Lowest level of a polyomino of 18 squares with repulsive walls

A · · B ·
C D E F ·
G H I J K
L M N O ·
P Q R · ·

In the union of these 18 unit squares, a particle has the energy ∫|∇ψ|² + ∮αψ², so that ∂ψ/∂n + αψ = 0 on the boundary. Here α = 0.5 on every wall. Bound the lowest eigenvalue λ, in the continuum. Where is the coarse lower bound's slack?

Bounds are rounded outwards (lower ones down, upper ones up). Gaps come from the printed bounds.

A constant ψ gives λ ≤ (0.5×22)/18 = 11/18. Along a straight run of squares, the energy per unit probability is at least the lowest level of an interval with the same length and end coefficients.

direction | runs | length | α at the ends | level ≥
along x | A, B | 1 | 0.5, 0.5 | 0.9219
along x | CDEF, LMNO | 4 | 0.5, 0.5 | 0.1850
along x | GHIJK | 5 | 0.5, 0.5 | 0.1386
along x | PQR | 3 | 0.5, 0.5 | 0.2644
along y | ACGLP | 5 | 0.5, 0.5 | 0.1386
along y | BFJO, DHMQ, EINR | 4 | 0.5, 0.5 | 0.1850
along y | K | 1 | 0.5, 0.5 | 0.9219

No square's two runs are cheaper than G's, so slicing gives λ ≥ 0.2772.

From above, try a piecewise bilinear ψ with these corner values:

 6  5  ·  5  5  ·
 9 11 13 10  8  ·
12 17 18 16 11  6
14 19 20 17 11  6
13 17 18 14  9  ·
 9 12 13  9  ·  ·

Summed over A to R, ∫|∇ψ|² = (132 + 106 + 204 + 196 + 220 + 204 + 174 + 30 + 52 + 184 + 150 + 136 + 30 + 112 + 220 + 196 + 156 + 246)/6 = 458 and ∫ψ² = (2226 + 1816 + 5502 + 7930 + 7420 + 4656 + 8736 + 12336 + 11368 + 6898 + 2676 + 8998 + 12336 + 10768 + 5962 + 5950 + 8178 + 6684)/36 = 10870/3. The integral of ψ² is 6532/3 where α = 0.5. So λ ≤ 464/1087 ≤ 0.4269.

Hersch's method gives each shared edge its own number p, and adds p∫ψ² over that edge to the energy on one side and −p∫ψ² on the other, which changes nothing in total. Each square then separates into intervals with these Robin coefficients at their ends (α at walls), and λ is at least the lowest square's level. The table gives each interval's two coefficients and its ground state, with rounded constants and coordinates measured within the square, and adds up the exact levels, each rounded down.

square | x ends: ground state | y ends: ground state | level ≥
A | (0.5, 0.5): cos(0.960x − 0.48) | (−0.656, 0.5): cosh(0.714(1−y) + 0.87) | 0.9219 − 0.5097 = 0.4122
B | (0.5, 0.5): cos(0.960x − 0.48) | (−0.656, 0.5): cosh(0.714(1−y) + 0.87) | 0.9219 − 0.5097 = 0.4122
C | (0.5, −0.22): cos(0.394x − 0.90) | (−0.218, 0.656): cos(0.507y + 0.41) | 0.1553 + 0.2568 = 0.4121
D | (0.22, 0.027): cos(0.483x − 0.43) | (−0.203, 0.5): cos(0.422y + 0.45) | 0.2334 + 0.1776 = 0.4110
E | (−0.027, 0.273): cos(0.469x + 0.057) | (−0.193, 0.5): cos(0.437y + 0.42) | 0.2202 + 0.1907 = 0.4109
F | (−0.273, 0.5): sin(0.290(1−x) + 0.53) | (−0.165, 0.656): cos(0.573y + 0.28) | 0.0841 + 0.3278 = 0.4119
G | (0.5, −0.179): cos(0.457x − 0.83) | (0, 0.218): cos(0.451y) | 0.2088 + 0.2030 = 0.4118
H | (0.179, 0.038): cos(0.457x − 0.37) | (0.012, 0.203): cos(0.450y − 0.027) | 0.2085 + 0.2027 = 0.4112
I | (−0.038, 0.248): cos(0.433x + 0.088) | (0.041, 0.193): cos(0.473y − 0.086) | 0.1872 + 0.2241 = 0.4113
J | (−0.248, 0.656): cos(0.464x + 0.49) | (0.038, 0.165): cos(0.443y − 0.086) | 0.2155 + 0.1958 = 0.4113
K | (−0.656, 0.5): cosh(0.714(1−x) + 0.87) | (0.5, 0.5): cos(0.960y − 0.48) | −0.5097 + 0.9219 = 0.4122
L | (0.5, −0.168): cos(0.472x − 0.81) | (0.201, 0): cos(0.434(1−y)) | 0.2229 + 0.1882 = 0.4111
M | (0.168, 0.064): cos(0.474x − 0.34) | (0.213, −0.012): cos(0.431y − 0.46) | 0.2250 + 0.1858 = 0.4108
N | (−0.064, 0.313): cos(0.460x + 0.14) | (0.267, −0.041): cos(0.447y − 0.54) | 0.2111 + 0.1997 = 0.4108
O | (−0.313, 0.5): sin(0.169(1−x) + 0.33) | (0.5, −0.038): cos(0.618y − 0.68) | 0.0287 + 0.3825 = 0.4112
P | (0.5, −0.162): cos(0.480x − 0.81) | (0.5, −0.201): cos(0.425y − 0.87) | 0.2306 + 0.1803 = 0.4109
Q | (0.162, 0.091): cos(0.497x − 0.32) | (0.5, −0.213): cos(0.406y − 0.89) | 0.2465 + 0.1645 = 0.4110
R | (−0.091, 0.5): cos(0.565x + 0.16) | (0.5, −0.267): sin(0.304y + 0.55) | 0.3190 + 0.0922 = 0.4112

Hence λ ≥ 0.4108, set by M and N. Subdividing tightens this. Each row below uses the optimal p on its grid for the lower bound, and Rayleigh–Ritz with piecewise biquadratic functions for the upper one. Graded parts grow as 1:3:5:… from both ends.

parts per side | numbers p | functions | lower | upper | gap/upper | time
1 | 25 | 95 | 0.4113 | 0.4135 | 0.53% | 9 ms
2 equal | 122 | 333 | 0.4121 | 0.4132 | 0.27% | 20 ms
4 graded | 532 | 1241 | 0.41274 | 0.41304 | 0.073% | 50 ms
8 graded | 2216 | 4785 | 0.412926 | 0.413003 | 0.019% | 0.2 s
16 graded | 9040 | 18785 | 0.412978 | 0.412998 | 0.0048% | 1.0 s

With undivided squares, the best p makes all 18 levels equal, and their Lagrange multipliers act as probabilities. On the best trial state the 18 inequalities have a total slack of 0.412998 − 0.4113 ≈ 0.0017. The shares, uncertified, are:

square | multiplier | trial probability | slack
H | 9.5% | 9.5% | 0.3%
M | 9.3% | 9.4% | 0.4%
I | 8.9% | 8.8% | 0.6%
N | 8.2% | 8.3% | 5.8%
L | 6.7% | 6.7% | <0.1%
G | 6.6% | 6.7% | <0.1%
D | 6.4% | 6.3% | 6.2%
Q | 6.2% | 6.1% | 0.2%
E | 6.1% | 6.0% | 5.3%
J | 5.4% | 5.3% | 3.1%
R | 5.0% | 5.0% | 1.7%
O | 4.7% | 4.7% | 3.7%
P | 4.5% | 4.5% | <0.1%
C | 4.2% | 4.3% | 9.5%
F | 3.7% | 3.7% | 10.3%
K | 1.8% | 1.9% | 5.4%
A | 1.5% | 1.5% | 23.4%
B | 1.3% | 1.3% | 24.1%